Grand potential of free fermions on a three-dimensional net with coordination 4 at T = 1

The infinite net has sites A to E in each cell (r₁,r₂,r₃). The bonds are A–C, A–C(0,0,−1), A–D, A–D(0,0,−1), B–C, B–C(0,1,0), B–E, B–E(0,−1,−1), D–E(−1,0,0), D–E(−1,−1,0) and their translates, where a bare letter means cell 0. Spinless fermions hop with the one-particle matrix h, whose elements are −1 on every bond, at zero chemical potential. With Boltzmann's constant 1, bound W = −T ln 2 − Ω, where Ω is the grand potential per site.

Bounds are rounded outwards (lower ones down, upper ones up), and the gaps between them come from the printed numbers.

Over h's eigenvalues ε, Ω = ⟨ε⟩/2 − T⟨ln 2cosh(ε/2T)⟩. So W is the mean of g(x) = ln cosh((1/2)√x) over the spectrum of x = h². As a sum of T ln(1 + x/ν²) over Matsubara frequencies ν, g has derivatives of alternating sign. The largest absolute row sum of h is 4, so x ≤ 16.

Summing the squares in a row of hᵏ gives the diagonal of h²ᵏ.
At A, h²: 4×1² = 4; h⁴: 4² + 2×2² + 8×1² = 32; h⁶: 4×8² + 6×2² + 20×1² = 300; h⁸: 32² + 2×20² + 4×12² + 4×11² + 4×4² + 8×3² + 16×2² + 20×1² = 3104.
At B and E, h²: 4×1² = 4; h⁴: 4² + 12×1² = 28; h⁶: 4×7² + 9×2² + 18×1² = 250; h⁸: 28² + 6×12² + 6×11² + 2×5² + 4² + 8×3² + 14×2² + 24×1² = 2592.
At C and D, h²: 4×1² = 4; h⁴: 4² + 2² + 10×1² = 30; h⁶: 2×8² + 2×7² + 8×2² + 18×1² = 276.

For k = 0, 1, …, the moments mₖ = ⟨xᵏ⟩ begin 1, 4, 148/5, 1352/5, 2804, 31656, 379616, 23797752/5. The means of (16 − x)xᵏ begin 12, 172/5, 1016/5, 7612/5, 13208, 126880.

A Gauss, Radau or Lobatto rule replaces the spectrum by a few weighted nodes with the same moments up to order K, fixing none, one or both ends of x's range as nodes. The others are the roots of a polynomial that is orthogonal under the weight which vanishes at those ends. The rule integrates a Hermite interpolant of g, whose remainder has one sign, so rules with a node at 0 give lower bounds and the others upper bounds.
K = 1: Lobatto gives (3/4) g(0) + (1/4) g(16), so W ≥ 0.331.
   Gauss gives g(4), so W ≤ 0.434.
K = 2: Radau gives (17/37) g(0) + (20/37) g(37/5), so W ≥ 0.395.
   Radau gives (180/197) g(43/15) + (17/197) g(16) ≈ 0.2945 + 0.1143, so W ≤ 0.409.
K = 3: Lobatto gives 0.3860 g(0) + 0.57699 g(254/43) + (321/8680) g(16) ≈ 0 + 0.34989 + 0.04900, so W ≥ 0.3988.
   Gauss, from the roots of 85x² − 950x + 1284, gives 0.69777 g(1.5730) + 0.30223 g(9.6035) ≈ 0.12905 + 0.27214, so W ≤ 0.4012.
K = 4: Radau, from the roots of 107x² − 1673x + 5147, gives 0.3152 g(0) + 0.53005 g(4.2102) + 0.15478 g(11.425) ≈ 0 + 0.24047 + 0.15948, so W ≥ 0.39995.
   Radau, from the roots of 1961x² − 17623x + 17313, gives 0.5979289 g(1.122655) + 0.381568 g(7.86409) + 0.0205029 g(16) ≈ 0.080254 + 0.292964 + 0.027166, so W ≤ 0.40039.
K = 5: Lobatto, from the roots of 17313x² − 226568x + 572131, gives 0.2829 g(0) + 0.4813925 g(3.417857) + 0.2237708 g(9.668725) + 0.01194315 g(16) ≈ 0 + 0.1816926 + 0.2025662 + 0.0158247, so W ≥ 0.400083.
   Gauss, from the roots of 24333x³ − 467692x² + 2145443x − 1317732, gives 0.49092 g(0.72423) + 0.416713 g(5.96890) + 0.0923695 g(12.5273) ≈ 0.043163 + 0.254919 + 0.102084, so W ≤ 0.400166.
K = 6: Radau, from the roots of 329433x³ − 7839795x² + 52623460x − 90375995, gives 0.2530 g(0) + 0.4105494 g(2.641591) + 0.2817747 g(7.742032) + 0.0547172 g(13.4142) ≈ 0 + 0.1228352 + 0.2136205 + 0.0636616, so W ≥ 0.400117.
   Radau, from the roots of 3237043x³ − 53005509x² + 202624364x − 93969413, gives 0.433418 g(0.536623) + 0.412900 g(4.98398) + 0.1456250 g(10.85407) + 0.00805677 g(16) ≈ 0.0284451 + 0.2167661 + 0.1442477 + 0.0106752, so W ≤ 0.400135.

Gaps are relative to the last row's midpoint, W ≈ 0.400.
K | W ≥ | W ≤ | gap/W
6 | 0.400117 | 0.400135 | 0.0045%
7 | 0.4001225 | 0.4001259 | 0.00085%
8 | 0.40012394 | 0.40012466 | 0.00018%
9 | 0.40012418 | 0.40012434 | 4.0×10⁻⁵%
These rules and 14 exact moments took 0.7 s. The high-temperature series begins 1/2 − 37/240 + 169/1800 − 11917/161280 ≈ 0.3658. At K = 8, knowing only x ≤ 32 gives W ≤ 0.40012519, and having no ceiling W ≤ 0.40012590, which multiply the gap by 1.7 and 2.7.

Now reverse the hopping's sign on the bonds A–C(0,0,−1) and B–C and their translates.
At A, h²: 4×1² = 4; h⁴: 4² + 8×1² = 24; h⁶: 4×6² + 2×2² + 20×1² = 172.
At B and E, h²: 4×1² = 4; h⁴: 4² + 12×1² = 28; h⁶: 4×7² + 3×2² + 18×1² = 226.
At C and D, h²: 4×1² = 4; h⁴: 4² + 10×1² = 26; h⁶: 2×7² + 2×6² + 2×2² + 18×1² = 196.
The moments become 1, 4, 132/5, 1016/5, 8452/5, 14696, …, first differing at m₂. With the same K for both models, it takes K = 3 to prove that this lowers Ω, by W ≥ 0.4054 against the old bound, W ≤ 0.4012.